The best order of 9 unequal line charges in a linear harmonic trap

9 classical particles move on the x axis: 4 of kind A (charge q = 1, trap energy 0.5x² − 0.2x), 2 of kind B (charge q = 2, trap energy x² − 0.2x) and 3 of kind C (charge q = 3, trap energy 1.5x²). A pair at distance r adds −qq′ ln r. Find the order in the ground state, and enclose its energy E₀.

Bounds, including the cost of other orders, are rounded outwards (lower ones down, upper ones up), and the closest rival's energy down and its slack up. Percentages come from the printed bounds.

In a fixed order each pair energy is convex in x′ − x, so it lies above its tangent at trial positions, a constant force qq′/r. The particles then decouple. With G the net force on one from the others and the linear term, minimizing kx²/2 − Gx, where k = q, gives E ≥ E_trial − Σ (kx − G)²/(2k) for that whole order. Take CCCBBAAAA at −3.88, −2.1, −0.52, 0.8, 1.89, 2.77, 3.43, 4.13, 4.96. For each later particle, a row gives the distance, the pair energy and the force on that particle.
C₁ | 1.78, −5.18952, 5.0562 | 3.36, −10.90747, 2.6786 | 4.68, −9.25979, 1.2821 | 5.77, −10.51603, 1.0399 | 6.65, −5.68385, 0.4511 | 7.31, −5.96773, 0.4104 | 8.01, −6.24207, 0.3745 | 8.84, −6.53786, 0.3394
C₂ | 1.58, −4.11682, 5.6962 | 2.9, −6.38826, 2.069 | 3.99, −8.30275, 1.5038 | 4.87, −4.74928, 0.616 | 5.53, −5.13056, 0.5425 | 6.23, −5.48813, 0.4815 | 7.06, −5.86334, 0.4249
C₃ | 1.32, −1.66579, 4.5455 | 2.41, −5.27776, 2.4896 | 3.29, −3.57266, 0.9119 | 3.95, −4.12115, 0.7595 | 4.65, −4.6106, 0.6452 | 5.48, −5.10332, 0.5474
B₄ | 1.09, −0.34471, 3.6697 | 1.97, −1.35607, 1.0152 | 2.63, −1.93397, 0.7605 | 3.33, −2.40594, 0.6006 | 4.16, −2.85103, 0.4808
B₅ | 0.88, 0.25567, 2.2727 | 1.54, −0.86356, 1.2987 | 2.24, −1.61295, 0.8929 | 3.07, −2.24336, 0.6515
A₆ | 0.66, 0.41552, 1.5152 | 1.36, −0.30748, 0.7353 | 2.19, −0.7839, 0.4566
A₇ | 0.7, 0.35667, 1.4286 | 1.53, −0.42527, 0.6536
A₈ | 0.83, 0.18633, 1.2048
particle | G | kx | slack
C₁ | −11.6322 | −11.64 | 1.0×10⁻⁵
C₂ | −6.2777 | −6.3 | 8.3×10⁻⁵
C₃ | −1.5243 | −1.56 | 0.00021
B₄ | 1.5698 | 1.6 | 0.00023
B₅ | 3.7872 | 3.78 | 1.3×10⁻⁵
A₆ | 2.7598 | 2.77 | 5.2×10⁻⁵
A₇ | 3.4046 | 3.43 | 0.00032
A₈ | 4.1538 | 4.13 | 0.00028
A₉ | 4.959 | 4.96 | 5.0×10⁻⁷
The rows' pair energies sum to −60.30432 − 40.03914 − 24.35128 − 8.89172 − 4.4642 − 0.67586 − 0.0686 + 0.18633, and the trap adds 60.76645. The minimum for CCCBBAAAA is therefore in [−77.8436, −77.8423].

trial for CCCBBAAAA | lower | upper | gap/(Σ_pairs qq′)
equal spacing 1.1 from −3.1, matched to the equilibrium | −95 | −70 | 20%
equilibrium rounded to 0.1 | −77.96 | −77.82 | 0.11%
equilibrium rounded to 0.01 | −77.8436 | −77.8423 | 0.0010%
equilibrium rounded to 0.001 | −77.8425914 | −77.8425817 | 7.8×10⁻⁶%
Here Σ_pairs qq′ = 125.

The closest rival, CCCBABAAA, taken at −3.88, −2.1, −0.52, 0.79, 1.64, 2.49, 3.4, 4.12, 4.95, has the unbalanced forces 0.008, 0.021, 0.012, 0.008, 0.021, −0.069, 0.021, −0.001, 0.01, so it can't go below its energy less its slack, −77.711 − 0.002 = −77.713. Certifying all 1260 orders at their equilibria, in interval arithmetic, took 2.2 s. The table has the lowest 14 and the highest two.
rank | order | spacings | E, at least
1 | CCCBBAAAA | 1.78, 1.58, 1.31, 1.09, 0.88, 0.66, 0.71, 0.83 | −77.8425834
2 | CCCBABAAA | 1.78, 1.58, 1.31, 0.85, 0.84, 0.92, 0.72, 0.83 | −77.711
3 | CCCABBAAA | 1.78, 1.58, 1.06, 0.83, 1.10, 0.92, 0.72, 0.83 | −77.604
4 | CCBCBAAAA | 1.78, 1.36, 1.29, 1.32, 0.89, 0.66, 0.71, 0.83 | −77.552
5 | CCCBAABAA | 1.78, 1.58, 1.31, 0.84, 0.61, 0.86, 0.99, 0.85 | −77.539
6 | CCCABABAA | 1.78, 1.58, 1.06, 0.83, 0.85, 0.87, 1.00, 0.85 | −77.444
7 | CCBCABAAA | 1.78, 1.36, 1.28, 1.07, 0.86, 0.92, 0.72, 0.83 | −77.430
8 | CCACBBAAA | 1.77, 1.11, 1.03, 1.31, 1.12, 0.93, 0.72, 0.83 | −77.332
9 | CCCBAAABA | 1.78, 1.58, 1.31, 0.84, 0.60, 0.62, 0.90, 1.15 | −77.322
10 | CBCCBAAAA | 1.54, 1.35, 1.53, 1.33, 0.89, 0.66, 0.71, 0.83 | −77.306
11 | CCCAABBAA | 1.78, 1.57, 1.05, 0.60, 0.82, 1.13, 1.00, 0.85 | −77.303
12 | CCBCAABAA | 1.77, 1.36, 1.28, 1.06, 0.62, 0.87, 1.00, 0.85 | −77.262
13 | CCCABAABA | 1.78, 1.57, 1.06, 0.82, 0.84, 0.63, 0.91, 1.16 | −77.230
14 | CCBBCAAAA | 1.77, 1.35, 1.08, 1.28, 1.12, 0.68, 0.71, 0.83 | −77.208
1259 | AAABABCCC | 0.82, 0.70, 0.87, 0.84, 0.81, 1.25, 1.55, 1.76 | −71.03
1260 | AAAABBCCC | 0.81, 0.69, 0.64, 0.83, 1.06, 1.26, 1.55, 1.77 | −70.93
The first equilibrium's energy is at most −77.8425833. So −77.8425834 ≤ E₀ ≤ −77.8425833, and the ground state is CCCBBAAAA. Any other order costs at least 0.13 more, about 0.10% of Σ_pairs qq′.